Building the Kantorovich potential of three electrons on 8 sites of a honeycomb lattice

A finite lattice model has three electrons, at most one per site. Along two unit vectors at 60°, the sites are A (3,0), B (4,0), C (2,1), D (4,1), E (2,2), F (3,2), G (0,3), H (1,3):

     A B
    C   D
     E F
  G H

The Coulomb pair energy 36/r is rounded to w = 36, 21, 18, 14, 12, 10, 10 at squared distances r² = 1, 3, 4, 7, 9, 12, 13. The mean occupations are ρ = A 0.5, B 0.9, C 0.3, D 0.5, E 0.2, F 0.2, G 0.2, H 0.2. A plan is a mixture of configurations (lists of occupied sites) with these means, and V is the least mean repulsion of any plan. No quantum state with these occupations has less.

The pair energies are
   B  C  D  E  F  G  H
A 36 36 21 21 18 12 14
B    21 36 18 21 10 12
C       18 36 21 18 21
D          21 36 10 14
E             36 21 36
F                14 21
G                   36

Given any potential u on the sites, call a configuration's repulsion minus its sum of u its net energy. If c is the lowest of the 56 net energies, averaging gives V ≥ c + Σ u_i ρ_i. Start from the potential of ρ less the one unit of charge nearest the site (its own first), rounded: u = A 49, B 51, C 40, D 47, E 39, F 39, G 21, H 27. The lowest are ADG, ADH, with c = 43 − 49 − 47 − 21 = −74, so V ≥ −74 + 131.1 = 57.1.

If every lowest configuration has at most k electrons in a set S, but ρ(S) > k, raising u on S by δ gains δ(ρ(S) − k), until a fuller configuration ties. Each step scans many sets for an S with a large gain. It lists the configurations that are lowest, then one that ties with them soonest and its present net energy.
1. S = B has ρ = 0.9 but gets none from ADG, ADH. BCF has 1 there, at 63 − 51 − 40 − 39 = −67, so δ = 7. Now u = (49, 58, 40, 47, 39, 39, 21, 27), c = −74, V ≥ 63.4.
2. S = BD has ρ = 1.4 but gets 1 from ADG, ADH, BCF. BCD has 2 there, at 75 − 58 − 40 − 47 = −70, so δ = 4. Now u = (49, 62, 40, 51, 39, 39, 21, 27), c = −78, V ≥ 65.
3. S = AB has ρ = 1.4 but gets 1 from ADG, ADH, BCD, BCF, BDG, BDH. ABH has 2 there, at 62 − 49 − 62 − 27 = −76, so δ = 2. Now u = (51, 64, 40, 51, 39, 39, 21, 27), c = −80, V ≥ 65.8.
4. S = ABDEF has ρ = 2.3 but gets 2 from ABH, ADG, ADH, BCD, BCF, BDG, BDH. ABE has 3 there, at 75 − 51 − 64 − 39 = −79, so δ = 1. Now u = (52, 65, 40, 52, 40, 40, 21, 27), c = −82, V ≥ 66.1.

The lowest configurations can now be mixed into ρ, and such a plan attains the bound:
probability | configuration | repulsion | sum of u
0.2 | ABH | 36 + 14 + 12 = 62 | 144
0.2 | BCD | 21 + 36 + 18 = 75 | 157
0.1 | ABE | 36 + 21 + 18 = 75 | 157
0.1 | ABF | 36 + 18 + 21 = 75 | 157
0.1 | ADG | 21 + 12 + 10 = 43 | 125
0.1 | BCF | 21 + 21 + 21 = 63 | 145
0.1 | BDE | 36 + 18 + 21 = 75 | 157
0.1 | BDG | 36 + 10 + 10 = 56 | 138
Hence V = 0.2·62 + 0.2·75 + 0.1·75 + 0.1·75 + 0.1·43 + 0.1·63 + 0.1·75 + 0.1·56 = 66.1, which is 23.22 below the mean field, Σ_{i<j} w_ij ρ_i ρ_j = 89.32. Relative to that 23.22, the gap was 39% initially, 12% after step 1, 4.7% after step 2 and 1.3% after step 3.

A state with this density exceeds V by its mean net energy above c. The next configurations are ADE (1 above), BFG (1 above), ABG (2 above), BCH (4 above), BFH (4 above) and BCG (5 above), which ties with one other. So any state with this density, quantum or classical, whose repulsion is at most 66.2 has at least 90% of its probability on the ten lowest ones.